Two spinless fermions in a harmonic trap with a barrier, in one dimension

Two spinless fermions (ħ = m = 1) move in the continuum on the whole line, in the potential v(x) = 0.125x² + 5 exp(−x²). They have the Rydberg-dressed repulsion w(r) = 0.5/[1 + (r/2)⁶]. E is the lowest level, and E′ the second level.

Bounds, including those on orbital energies, are rounded outwards (lower ones down, upper ones up). Tabulated gaps come from the printed numbers.

Cutting the line at ±8 with Neumann conditions can only lower E, and v ≥ 8.000 outside. With one or two particles out there, their repulsion dropped and the rest bounded as below, the energy is at least 1.205 + 8.000 = 9.205 or 2 × 8.000 = 16.000. So a lower bound for |x| < 8 holds on the whole line, up to 9.205.

Inside the cuts, orbitals 1 to 4 have energies of at least 1.2059, 1.2094, 2.2706, 2.2866. Dropping w gives E ≥ 1.2059 + 1.2094 = 2.4153.

A preliminary trial state gives E ≤ 2.43. Bazley's inequality w ≥ P[P(w + c)⁻¹P]⁻¹P − c holds for any projection P and shift c > 0. If P keeps the orbital products with energy under the cutoff 2.43 + c, all others stay at or above 2.43, and a finite matrix gives the bound. For the orbitals (1,2) alone, ⟨w⟩ ≈ 0.2405 − 0.2303 ≈ 0.0102 would become 1/0.9903 − 1 ≈ 0.0098 at c = 1. The cutoff 3.43 keeps one state and gives 2.425. The final trial state's main configurations in the first eight orbitals have these uncertified weights.
orbitals | energy | in that matrix's lowest state | in the final trial state
(1,2) | 1.2059 + 1.2094 = 2.4153 | 1.0000 | 0.9998
all others | – | under 0.0005 | 0.0002

Rayleigh–Ritz with walls at ±8 gives upper bounds, and gaps are relative to w's effect, 0.0101.
c | cutoff | Neumann states | lower | upper | gap | time
1 | 3.43 | 1 | 2.42515 | 2.42565 | 5.0% | 30 ms
3 | 5.43 | 12 | 2.425362 | 2.425436 | 0.73% | 40 ms
7 | 9.43 | 65 | 2.4253788 | 2.4253815 | 0.027% | 50 ms
At the fixed cutoff 5.43, c = 0.15 gives 2.424707, c = 1.5 gives 2.425299, c = 3 gives 2.425362 and c = 3.3 gives only the omitted states' 5.43 − 3.3 = 2.13. Altogether 2.4253788 ≤ E ≤ 2.4253815. Even without w, the enclosures of the orbital energies would leave a gap of 8.5×10⁻⁷.

The same method encloses the other states.
state | bound without w (inside the cuts) | main orbitals and weight | lower | upper | minus E
second level | 3.4765 | (1,3), 53% | 3.4907448 | 3.4907478 | [1.0653633, 1.0653690]
third level | 3.4800 | (2,3), 52% | 3.504126 | 3.504143 | [1.0787445, 1.0787642]

Other repulsions give:
w | E | E′ − E
0.05/[1 + (r/2)⁶] | [2.41641, 2.41643] | [1.06780, 1.06783]
0.125/[1 + (r/2)⁶] | [2.41794, 2.41795] | [1.06847, 1.06849]
0.25/[1 + (r/2)⁶] | [2.42045, 2.42046] | [1.06768, 1.06770]
0.75/[1 + (r/2)⁶] | [2.43018, 2.43019] | [1.06292, 1.06294]